Sum-rule bounds on the polarizability of H₂NNa

H₂NNa is planar (yz), with N–Na in that order along the twofold axis z. It has N–H = 1.02 Å, N–Na = 2.07 Å and ∠HNNa = 128°. Ĥ is the Coulomb Hamiltonian of 8 electrons (12 more are frozen) in 8 orbitals: 5a₁² 2b₂² 6a₁² 2b₁² of Hartree–Fock (RHF) in aug-cc-pVDZ, and the 4 virtual combinations spanning their coupled response to an electric field along y. Its rounded integrals define a finite-basis problem, not the continuum one. Energies are in Eh, with totals counted from E(RHF) = −217.450 Eh. The Fock levels are 5a₁ −0.964 (66% on N), 2b₂ −0.495 (58% on N), 6a₁ −0.371 (82% on N), 2b₁ −0.257 (94% on N), v₁ 0.245, v₂ 0.259, v₃ 0.259 and v₄ 0.485. Percentages are uncertified weights of orbitals on sets of like atoms and, below, of vectors in excitations i → a of the RHF determinant (only the largest are listed).

ψ is the lowest of 480 ¹A₁ states (in C₂v). An excited state n, at ω above it, has strength s = |⟨n|Y|ψ⟩|², where Y sums the electrons' coordinates. Bound α_yy = 2Σs/ω in atomic units, from the sums m_k = Σsωᵏ, which are expectation values in ψ, and a sharp floor under ω. Bounds are rounded outwards. Widths are taken from the printed bounds; other table entries, intermediate steps and diagnostics use unrounded values.

Y takes ψ into 444 excited ¹B₂ states, as 41% 2b₂ → v₂, 27% 6a₁ → v₁ and 26% 2b₁ → v₃. The lowest (92% 2b₁ → v₃) has ω ≥ Δ = 0.291. Both ψ and Δ come from an untimed diagonalization, and are then verified. The sums are m₀ = 4.59365, m₁ = 2.03170, m₂ = 0.982463 and m₃ = 0.559291. Putting every ω at Δ gives Unsöld's α_yy ≤ 2m₀/Δ = 9.1873/0.291 ≈ 31.6. The mean is a₁ = m₁/m₀ = 0.44229, so by convexity α_yy ≥ 9.1873/0.44229 ≈ 20.7. With the variance b₁² = m₂/m₀ − a₁² ≈ 0.01826, the worst case is a 2×2 matrix with elements a₁, b₁ and a* that has one level at Δ. That needs a* = 0.291 + 0.01826/(0.44229 − 0.291) ≈ 0.4117, so α_yy ≤ 9.1873/(0.44229 − 0.01826/0.4117) ≈ 23.1. From m₃ the true element is a₂ ≈ 1.045, and 9.1873/(0.44229 − 0.01826/1.045) ≈ 21.62 is a lower bound again. In general the sums through m_2k fix k Lanczos steps, and α_yy = 2m₀/(a₁ − b₁²/(a₂ − b₂²/…)). As the derivatives of 1/ω alternate in sign, this is too low when cut off after a_k (Gauss), and too high when closed by the a* that puts a pole at Δ (Radau):
k | a_k | b_k | a* | α_yy ≥ | ≤ | width/middle
1 | 0.4423 | 0.1351 | 0.4117 | 20.7 | 23.1 | 11%
2 | 1.045 | 0.4748 | 0.6468 | 21.62 | 22.09 | 2.2%
3 | 1.298 | 0.8236 | 1.332 | 21.80 | 21.97 | 0.78%
4 | 1.768 | 0.7526 | 1.592 | 21.904 | 21.950 | 0.21%
5 | 2.587 | 1.113 | 1.535 | 21.928 | 21.943 | 0.068%
6 | 2.978 | 1.285 | 1.436 | 21.9339 | 21.9395 | 0.026%

The 6 steps take 0.5 ms. At k = 2, Gauss puts the rounded strengths 4.393 at 0.413 and 0.201 at 1.074, and Radau 1.024 at 0.291, 3.503 at 0.469 and 0.067 at 1.375. The uncertified spectrum's main lines are 0.525 at 0.292 (92% 2b₁ → v₃), 0.968 at 0.365 (89% 6a₁ → v₁) and 2.72 at 0.462 (90% 2b₂ → v₂). Radau's pole at Δ gives 32% of its bound, and the real level 16% of α_yy. The upper side has 32% of the unrounded slack. The oscillator strengths sum to 2m₁ = 4.06, against 8 active electrons.

For comparison, coupled Hartree–Fock with all electrons and all of aug-cc-pVDZ gives α_yy = 20.6 (uncertified). At a frequency ν < 0.291, 2/ω becomes 1/(ω − ν) + 1/(ω + ν). At k = 6, the ν² coefficient of α_yy lies in [141.16, 142.06], and α_yy(ν) in:
ν | k = 1 | k = 2 | k = 6
0.087 | [21.6, 24.7] | [22.61, 23.31] | [23.066, 23.082]
0.17 | [24.3, 31.3] | [25.9, 28.0] | [27.17, 27.30]
0.26 | [31.7, 81.0] | [35.5, 56.6] | [43.8, 48.9]